Weighted clusters for the spin-1/2 Heisenberg model on the line graph of the tungsten carbide net, J = (0.6, 1, −0.4)

Spins 1/2 sit on the infinite line graph of the tungsten carbide net (a site on each of its bonds, with two sites joined if those bonds meet). Its 3D cell has six sites (A1 to A6), and A2(0,0,1) is A2 shifted by (0,0,1) cells. Each cell's 30 bonds form three symmetry classes:
class 1, J₁ = 0.6: A1–A2, A1–A2(0,0,1), A3–A5, A3–A5(0,0,−1), A4–A6, A4–A6(0,0,−1) (making chains)
class 2, J₂ = 1: A1–A3, A1–A3(1,0,1), A1–A4, A1–A4(1,1,1), A2–A5, A2–A5(1,0,−1), A2–A6, A2–A6(1,1,−1), A3–A6, A3–A6(0,1,−1), A4–A5, A4–A5(0,−1,−1) (making a connected net)
class 3, J₃ = −0.4: A1–A5, A1–A5(1,0,0), A1–A6, A1–A6(1,1,0), A2–A3, A2–A3(1,0,0), A2–A4, A2–A4(1,1,0), A3–A4, A3–A4(0,1,0), A5–A6, A5–A6(0,1,0) (making sheets)
H = Σ J Sᵢ·Sⱼ counts each bond once, with ħ = 1. Bound the ground-state energy per site, e.

Bounds are rounded outwards (lower ones down, upper ones up). Unless stated otherwise, gaps and percentages come from the printed numbers.

Let c₁, c₂, c₃ be the means of ⟨S·S⟩ over each class. Then e = 0.6 c₁ + 2c₂ − 0.8 c₃. Adding angular momenta shows −c₃ ≥ −1/4 on a bond, 4c₂ ≥ −3/2 on a four-arm star (A1, A3, A4, A3(1,0,1), A4(1,1,1)) and 2c₁ + 4c₂ ≥ −2 on a six-arm star (A1, A2, A3, A4, A2(0,0,1), A3(1,0,1), A4(1,1,1)). Multiplying by 0.8, 0.2 and 0.3 and summing gives e ≥ −1.1000.

Any state bounds e from above. These repeat a unit along the given cell vectors, perhaps with commuting or disjoint gates on top, so that interval arithmetic can evaluate them on the infinite lattice.
optimized unit | repeated by | e ≤
six unentangled spins | (1,0,0) (0,1,0) (0,0,1) | −0.85 + 10⁻⁶
six spins with 30 commuting gates exp(−iθSᶻSᶻ), one a bond, in local axes | (1,0,0) (0,1,0) (0,0,1) | −0.9560
one 12-site cluster | (1,0,0) (0,1,0) (0,0,2) | −0.9121
one 12-site cluster joined by three 4-site gates | (1,1,−1) (1,0,0) (0,1,1) | −0.9438

For Anderson's cluster bound, spread one cell's total couplings, 3.6 for c₁, 12 for c₂ and −4.8 for c₃, over the matching terms in a cluster, to make an operator W. Averaged over its symmetry copies, ⟨W⟩ = 6e in the ground state, so e ≥ λ/6 for its lowest eigenvalue λ. The weights can be tuned, and other terms added with weights that cancel over equivalent places, since neither changes that average. These are six of 50 clusters tried with tuned weights, each the best trade-off of bound and simplicity in its size range, except IV, picked as a weaker contrast:
I, a tetrahedron with one of its 22 neighbours: A1, A4, A5, A6, A6(0,0,−1)
II, A1 with seven of its ten neighbours: A1, A2, A5, A6, A3, A4, A5(1,0,0), A6(1,1,0)
III, A1 with its ten neighbours: A1, A2, A2(0,0,1), A5, A6, A5(1,0,0), A6(1,1,0), A3, A4, A3(1,0,1), A4(1,1,1)
IV, a class-3 triangle with six of its 18 neighbours and three further sites: A1, A5, A6, A2, A3, A4, A2(0,0,1), A3(0,0,1), A4(0,0,1), A1(0,0,1), A5(0,0,1), A6(0,0,1)
V, a 5-site simplex with eight of its 26 neighbours: A1, A3, A4, A5, A6, A2, A2(0,0,1), A5(1,0,0), A6(1,1,0), A3(1,0,1), A4(1,1,1), A2(−1,0,0), A2(−1,−1,0)
VI, A1 with its ten neighbours and four further sites: A1, A2, A2(0,0,1), A5, A6, A5(1,0,0), A6(1,1,0), A3, A4, A3(1,0,1), A4(1,1,1), A2(−1,0,0), A2(−1,−1,0), A2(1,0,1), A2(1,1,1)

The table has certified lower bounds on e, with the number of free weights in brackets. The gap is from a row's best bound to the best trial state's energy, relative to that energy's magnitude, 0.9560.
cluster | sites | bonds by class | equal weights | tuned weights | added pair terms | added four-site terms | gap | seconds
I | 5 | 2+2+3 | −1.2685 | −1.2400 (2) | none free | none free | 30% | <0.1
II | 8 | 3+6+9 | −1.2613 | −1.1644 (8) | none free | −1.1629 (28) | 22% | 0.4
III | 11 | 6+12+12 | −1.1797 | −1.0730 (6) | none free | −1.0730 (23) | 12% | 0.7
IV | 12 | 9+12+12 | −1.2377 | −1.1945 (2) | none free | −1.1944 (4) | 25% | 0.7
V | 13 | 6+12+14 | −1.1683 | −1.0533 (16) | −1.0462 (25) | not run | 9.4% | 5
VI | 15 | 6+12+16 | −1.1598 | −1.0450 (7) | −1.0379 (12) | not run | 8.6% | 14
On VI, tuned weights close 56% of the gap from −1.1598 and added pair terms 3.5%. The 11 sites of III beat the 12 of IV by 0.1214.

Number the sites of VI from 1 to 15. Each row's terms share its weight evenly.
for | terms | equal weight | mean in a ground state of that W | tuned weight
c₁ | 1–2, 1–3 | 1.2 | −0.267 | 2.97
c₁ | 4–8, 5–9, 6–10, 7–11 | 2.4 | −0.339 | 0.63
c₂ | 1–8, 1–9, 1–10, 1–11 | 4 | −0.328 | 10.75
c₂ | 2–4, 2–5, 3–6, 3–7 | 4 | −0.434 | 0.55
c₂ | 4–9, 5–8, 6–11, 7–10 | 4 | −0.436 | 0.7
c₃ | 1–4, 1–5, 1–6, 1–7 | −1.2 | 0.212 | −6.09
c₃ | 2–8, 2–9, 3–10, 3–11 | −1.2 | 0.245 | 2.77
c₃ | 4–5, 6–7 | −0.6 | 0.245 | 1.61
c₃ | 8–9, 10–11 | −0.6 | 0.244 | 2.61
c₃ | 8–12, 9–13, 10–14, 11–15 | −1.2 | 0.158 | −5.7
Equal weights let c₂ be −0.436 on 4–9 but −0.328 on the equivalent 1–8. Tuning gives these two terms the weights 0.18 and 2.7, and both means become −0.344 in a mixture of the tuned W's lowest states. For total Sᶻ = 1/2, 3/2, 5/2, 7/2, 9/2, W's lowest levels are −6.2709, −6.2709, −6.2698, −6.0689, −5.8668, and no other sector goes below the least of them. With these rounded weights, interval Cholesky factorization proves W ≥ −6.2709, so e ≥ −1.0452. The table's −1.0450 comes from a separate certificate, with the weights tuned to seven decimals.

That optimum still tells apart operators that the lattice makes equivalent. Added terms equalize the sets (a), (b) and (c) in turn, each the best of up to four tried, using three of the five further free weights.
set | added terms | mean just before its turn | weight
(a) | S·S on 1–12, 1–13, 1–14, 1–15 | −0.211 | 0.88
(a) | S·S on 4–10, 5–11, 6–8, 7–9 | −0.280 | −0.88
(b) | S·S on 2–12, 2–13, 3–14, 3–15 | 0.227 | −1.31
(b) | S·S on 4–6, 5–7 | 0.243 | 1.31
(c) | S·S on 4–11, 5–10, 6–9, 7–8 | −0.332 | −0.27
(c) | S·S on 4–13, 5–12, 6–15, 7–14 | −0.294 | 0.27
The ten earlier weights are now 3.7, −0.1, 11.35, 0.46, 0.19, −9.4, 3.82, 0.6, 2.14, −1.96. With this rounding, W ≥ −6.2345, so e ≥ −1.0391, a gain of 0.0061. With unrounded weights, the three steps bring 49%, 34% and 17% of the gain. The table's −1.0379 comes from a separate certificate, with all twelve free weights tuned to seven decimals.

The best lower bound is the table's entry for VI with added pair terms, whose certificate isn't printed. So −1.0379 ≤ e ≤ −0.9560, which is 0.1060 to 0.1879 below the unentangled state's −0.85. Quantum Monte Carlo on 1296 sites at temperature 1/40 gives an uncertified −0.9677 ± 0.0002, 86% of the way from the lower bound to the upper.
uncertified mean | optimum of cluster VI | best trial state | difference × coefficient in e
c₁ | −0.2908 | −0.2688 | 0.0132
c₂ | −0.3368 | −0.3050 | 0.0636
c₃ | 0.2372 | 0.2310 | 0.0050
The last column adds up to 0.0818, which differs from cluster VI's gap of 0.0819 owing to rounding.

Retuning cluster V, without added terms, at other values of J₁ gives these bounds, beside its uncertified means:
J₁ | e ≥ | c₁ | c₂ | c₃
0 | −0.9010 | −0.22 | −0.36 | 0.23
0.2 | −0.9476 | −0.24 | −0.36 | 0.23
0.4 | −0.9983 | −0.26 | −0.35 | 0.24
0.8 | −1.1126 | −0.31 | −0.34 | 0.24
1 | −1.1770 | −0.33 | −0.32 | 0.24
1.4 | −1.3187 | −0.37 | −0.30 | 0.24
Used as a trial state at another J₁, the original ground state has energy e + (c₁)(J₁ − 0.6), which can't be below that row's bound. Since e ≤ −0.9560, J₁ = 1.4 gives c₁ ≥ (−1.3187 + 0.9560)/0.8 ≥ −0.454 and J₁ = 0 gives c₁ ≤ (−0.9010 + 0.9560)/(−0.6) ≤ −0.091.